Lower bounds from spin-reflection positivity for an 11-site piece of the triangular lattice in the attractive Hubbard model

The sites, with one orbital each, lie on a triangular grid:

 1   2   3       4
   5   6       7   8
     9  10  11

The 16 nearest-neighbour bonds are 1–2–3, 5–6, 7–8, 9–10–11, 1–5, 2–5, 2–6, 3–6, 4–7, 4–8, 5–9, 6–9, 6–10 and 7–11. The Hamiltonian is H = −Σ tᵢⱼhᵢⱼ + U Σ nᵢ↑nᵢ↓, where hᵢⱼ = Σσ (c†ᵢσ cⱼσ + h.c.) hops along a bond. The hopping tᵢⱼ is 0.5 on 6–9, and 1 on the other bonds, with U = −4.

E(N) is the lowest energy of this finite lattice model with N electrons. We certify E(8) and its even neighbours.

Bounds are rounded outwards (lower ones down, upper ones up), unless marked ≈. Differences and percentages come from the printed numbers, and errors marked < are rounded up.

Every multiplet of 8 electrons has a state with four of each spin. Its amplitudes form a 330×330 matrix W, indexed by the up and down occupations a and b. H acts as L(W) = TW + WT + D∘W, where T is the one-body operator for four spinless fermions, ∘ multiplies entries and D(a, b) = −4a·b. So D is minus a Gram matrix.

Replacing a Hermitian W by |W| can't raise that term and changes no other, so some lowest state has W₀ ⪰ 0 (Lieb). If W ≻ 0 and L(W) ⪰ eW, then E(8) tr(W₀W) = tr(W₀L(W)) ≥ e tr(W₀W). This matrix form of Barta's bound needs only 330×330 factorizations for 108,900 amplitudes. The one-electron levels are −3.3033, −2.2172, −1.4169, −0.7042, −0.3465, 0.7288, 1 (twice), 1.4959, 1.5666 and 2.1968. W = 1 has L(W) = 2T − 16, so the lowest four give e ≈ 2×(−7.6416) − 16 = −31.2832. The best determinant found gives −22.45800 and a converged Lanczos vector −23.86880. Errors below are measured from the latter, as shares of the correlation energy between the two, 1.41080.

The matrix exp(−βT) is a number-projected BCS state, and multiplying its entries by exp(−gD), a Gutzwiller factor, keeps it positive. With tr W² = 1 and δ = 10⁻⁷ added to the diagonal, the largest e and the Rayleigh quotient bracket E(8) (a dash is below −100):

β | g = 0 | g = 0.05 | g = 0.1 | g = 0.2 | g = 0.3
0.3 | [−25.6, −22.1] | [−26.3, −21.6] | [−26.9, −20.9] | [−28.0, −19.7] | [−28.9, −18.6]
0.5 | [−43, −23.05] | [−24.84, −23.00] | [−25.3, −22.6] | [−26.6, −21.3] | [−27.7, −20.0]
0.7 | [−100, −22.97] | [−33.3, −23.36] | [−24.51, −23.36] | [−25.7, −22.4] | [−27.0, −21.0]
1.5 | [–, −21.9] | [−63, −22.93] | [−34, −23.53] | [−26.3, −23.54] | [−26.4, −22.4]
3 | [–, −21.4] | [−77, −22.5] | [−49, −23.27] | [−40, −23.53] | [−36, −22.5]
10 | [–, −21.3] | [–, −22.4] | [–, −23.13] | [–, −23.44] | [–, −22.5]

The best lower bound here, at β = 0.7 and g = 0.1, errs by 45%, and the best upper bound, at β = 1.5 and g = 0.2, by 23%. Lanczos vectors grown from W = 1 needn't be positive, so δ is tuned for their lower bounds.

steps | least eigenvalue of W | δ | E(8) ≥ | error | E(8) ≤ | error
4 | −0.01 | 0.03 | −25.45 | 112% | −22.792 | 76%
8 | −0.01 | 0.1 | −25.76 | 134% | −23.754 | 8.1%
12 | −0.005 | 0.03 | −26.68 | 199% | −23.843 | 1.8%
16 | −0.003 | 0.03 | −27.47 | 255% | −23.8603 | 0.60%
24 | −10⁻⁴ | 0.001 | −25.39 | 108% | −23.86850 | 0.021%
32 | −10⁻⁵ | 10⁻⁴ | −24.10 | 16% | −23.86880 | <0.0008%

After 94 Lanczos steps, W's eigenvalues begin 0.751, 0.308, 0.233, 0.207 and 0.189, and one of the 330 is below 10⁻⁷. With δ = 10⁻⁹ it proves −23.86881 ≤ E(8) ≤ −23.86880, in 0.7 s. Other sectors go the same way.

N | size of W | free electrons | E(N) ≥ | E(N) ≤ | E(N) − E(N − 2)
2 | 11 | −6.6066 | −7.7673 | −7.7672 | –
4 | 55 | −11.0410 | −13.9915 | −13.9914 | [−6.2243, −6.2241]
6 | 165 | −13.8748 | −19.3411 | −19.3410 | [−5.3497, −5.3495]
8 | 330 | −15.2832 | −23.8689 | −23.8688 | [−4.5279, −4.5277]
10 | 462 | −15.9762 | −28.0855 | −28.0854 | [−4.2167, −4.2165]
12 | 462 | −14.5186 | −31.3255 | −31.3254 | [−3.2401, −3.2399]

So at N = 8 the next pair costs 0.3110 to 0.3114 more than the last, against 0.7154 for free electrons.